Electrons at fillings 1/7, 3/10 and 4/9 of the n = 2 Landau level, between two metal gates

Spin-polarized electrons on the infinite plane are confined to the n = 2 Landau level, with ν particles per flux quantum. Lengths are in magnetic lengths ℓ, and energies in e²/ℓ. Metal planes lie at distance 8 on both sides. The pair potential is v(r) = Σⱼ (−1)ʲ/√(r² + 256j²), summed over all integers j, with transform v̂(k) = 2π tanh(8k)/k. The level's form factor is F = 1 − x + (1/8)x², with x = k². We bound ε, the least interaction energy per particle less the uniform mean field, in this projected model.

Bounds are rounded outwards: lower ones and their terms down, and upper ones (the trial states' energies) up. Gaps and percentages come from the printed numbers.

The guiding centres Rⱼ have a structure factor s = ⟨|Σⱼ exp(ik·Rⱼ)|²⟩/N ≥ 0, averaged over angles and without the mean density's peak. Write x = k² and [f] = ∫s f exp(−x/2) dx. A particle has on average aₘ = 2ν − 2(−1)ᵐ + [Lₘ] ≥ 0 partners of relative angular momentum m, with Laguerre's Lₘ(x). The statistics make aₘ = 0 for even m. With U = (1 − x + (1/8)x²)² v̂/(4π), ε = ε₀ + [U]/2, where ε₀ = −½∫U exp(−x/2) dx = −0.35919, rounded down. Since s ≥ 0, any W ≤ U has [W] ≤ [U]. A certificate is a W whose moment the constraints bound from below. Interval arithmetic proves each inequality for all x > 0.

Those are the pair constraints. For three-fermion operators O, ⟨O†O + OO†⟩ ≥ 0 gives matrix conditions on the same unknowns. T2 is for a pair with odd m and a hole with angular momentum j about it, up to some m + j. Its diagonal is aₘ/4 + [ψ] ≥ 1, where ψ = 2(i!/(i + l)!) xˡ Lᵢ⁽ˡ⁾(x)² exp(−x/2), i = min(m, j) and l = |m − j|. T1 is for three particles, up to some total angular momentum, and starts with 3a₁ + a₃ ≥ 16 − 16/(3ν).

ν = 1/7.
W = 0.086L₀ + 0.045L₂ + 0.021L₃ + 0.067L₄ + 0.014L₅ = 0.233 − 0.491x + 0.65x²/2 − 0.429x³/6 + 0.137x⁴/24 − 0.014x⁵/120 ≤ U

x | 0.5 | 1.2 | 2 | 5.1 | 7 | 13.1
U | 0.1996 | 0.0002 | 0.0884 | 0.1595 | 0.0030 | 12.08
W | 0.0602 | −0.0002 | 0.0666 | 0.1569 | −0.0586 | 11.94

So [W] = 0.326 − 0.466ν + 0.021a₃ + 0.014a₅, and ε ≥ −0.35919 + 0.12971 = −0.22948.

ν = 3/10. Use T2 for m = 3 and j = 2, with ψ = (2/3)x(3 − 3x + (1/2)x²)² exp(−x/2). The optimum with pair constraints alone violates it, with a₃/4 + [ψ] = 0.789.
W = 0.0848L₀ + 0.0394L₂ + 0.02495L₃ + 0.0679L₄ + 0.0109L₅ + 0.0246ψ = 0.22795 − 0.47975x + 0.63065x²/2 − 0.40555x³/6 + 0.1224x⁴/24 − 0.0109x⁵/120 + 0.0246ψ ≤ U

x | 0.5 | 1.2 | 2 | 3.9 | 6.9 | 10 | 15
U | 0.1996 | 0.0002 | 0.0884 | 0.2526 | 0.0005 | 1.937 | 25.76
W | 0.0756 | 0.00002 | 0.0798 | 0.2524 | −0.0007 | 1.873 | 25.75

So [W] = 0.3371 − 0.4559ν + 0.0188a₃ + 0.0109a₅ + 0.0246(a₃/4 + [ψ] − 1), and ε ≥ −0.35919 + 0.10016 = −0.25903.

ν = 4/9. Use T2 for m = 1 and j = 1, with ψ = 2(1 − x)² exp(−x/2). The optimum with pair constraints alone violates it, with a₁/4 + [ψ] = 0.769.
W = 0.0532L₀ + 0.014275L₁ + 0.032L₂ + 0.0541L₄ + 0.0072L₅ + 0.0571ψ = 0.160775 − 0.330675x + 0.4286x²/2 − 0.2884x³/6 + 0.0901x⁴/24 − 0.0072x⁵/120 + 0.0571ψ ≤ U

x | 0.5 | 1.3 | 2 | 4 | 5.8 | 10 | 15.1
U | 0.1996 | 0.0035 | 0.0884 | 0.2500 | 0.0735 | 1.937 | 26.69
W | 0.0655 | 0.0033 | 0.0723 | 0.2293 | 0.0729 | 1.821 | 26.62

So [W] = 0.29275 − 0.32155ν + 0.0072a₅ + 0.0571(a₁/4 + [ψ] − 1), and ε ≥ −0.35919 + 0.07491 = −0.28428.

Upper bounds come from Hartree–Fock states. Uniform occupation gives νε₀, and each density wave adds its direct energy less its exchange. Laughlin's 1/p state has aₘ = 0 for m < p, so its energy is at most the largest that the constraints then allow. Each crystal starts as named and is iterated towards self-consistency, which changes its pattern where marked.

State | ν = 1/7 | ν = 3/10 | ν = 4/9
uniform occupation | −0.0513 | −0.1077 | −0.1596
stripes | −0.1659 (period 6.4) | −0.2202 (period 6.1) | −0.2549 (period 6.2)
triangular Wigner crystal | −0.1977 | −0.2105 | −0.2345
triangular crystal of 2-particle bubbles | −0.1540 | −0.2340 | −0.2496
triangular crystal of 3-particle bubbles | −0.1887 (relaxed to another pattern) | −0.2193 | −0.2569
Laughlin fluid | 0.0928 (1/7) | 0.1554 (1/3 with quasiholes) | –
triangular crystal of 4-particle bubbles | – | −0.1868 | −0.2507
domains of Laughlin's 1/3 and 2/3 | – | – | 0.1490

Optimized lower bounds follow, first from the pair constraints up to a given m, and last with one group of them left out.

Constraints | ν = 1/7 | ν = 3/10 | ν = 4/9 | Time
s ≥ 0 alone | −0.3592 | −0.3592 | −0.3592 | –
m ≤ 1 | −0.3592 | −0.3592 | −0.3592 | 0.08 s
m ≤ 3 | −0.3592 | −0.3592 | −0.3592 | 0.09 s
m ≤ 5 | −0.2276 | −0.2630 | −0.2898 | 0.1 s
m ≤ 7 | −0.2146 | −0.2590 | −0.2896 | 0.05 s
m ≤ 11 | −0.2108 | −0.2586 | −0.2893 | 0.09 s
m ≤ 15 | −0.2107 | −0.2584 | −0.2891 | 0.1 s
m ≤ 19 | −0.2106 | −0.2584 | −0.2891 | 0.1 s
pairs and T1 to 15 | −0.2106 | −0.2584 | −0.2796 | 0.2 s
pairs and T2 to 4 | −0.2106 | −0.2582 | −0.2828 | 0.2 s
pairs and T2 to 10 | −0.2106 | −0.2554 | −0.2789 | 0.5 s
pairs and T1 to 15 and T2 to 16 | −0.2103 | −0.2538 | −0.2755 | 1.5 s
m ≤ 19 without the statistics' zeros | −0.2107 | −0.2588 | −0.2895 | –
m ≤ 19 without aₘ ≥ 0 | −0.2530 | −0.2725 | −0.2904 | –

With gaps relative to the best trial state's gain over uniform occupation:
At ν = 1/7, −0.2103 ≤ ε ≤ −0.1977 (8.6%); T1 and T2 close 2.3% of the gap that pairs leave.
At ν = 3/10, −0.2538 ≤ ε ≤ −0.2340 (16%); T1 and T2 close 19% of the gap that pairs leave.
At ν = 4/9, −0.2755 ≤ ε ≤ −0.2569 (19%); T1 and T2 close 42% of the gap that pairs leave.

The first amplitudes at the relaxations' optima are uncertified, and 0 means under 0.0005.

m | 1 | 3 | 5 | 7
pseudopotential Vₘ | 0.277 | 0.233 | 0.179 | 0.126
ν = 1/7: aₘ with pair constraints | 0 | 0 | 0 | 0
with T1 and T2 | 0 | 0 | 0 | 0
in the best trial state | 0 | 0.01 | 0.10 | 0.39
ν = 3/10: aₘ with pair constraints | 1.01 | 0 | 0 | 0.68
with T1 and T2 | 1.06 | 0 | 0 | 2.41
in the best trial state | 1.02 | 0.20 | 0.73 | 1.33
ν = 4/9: aₘ with pair constraints | 1.95 | 0.30 | 0 | 5.12
with T1 and T2 | 1.66 | 0.88 | 0.75 | 2.75
in the best trial state | 1.59 | 1.14 | 1.34 | 1.82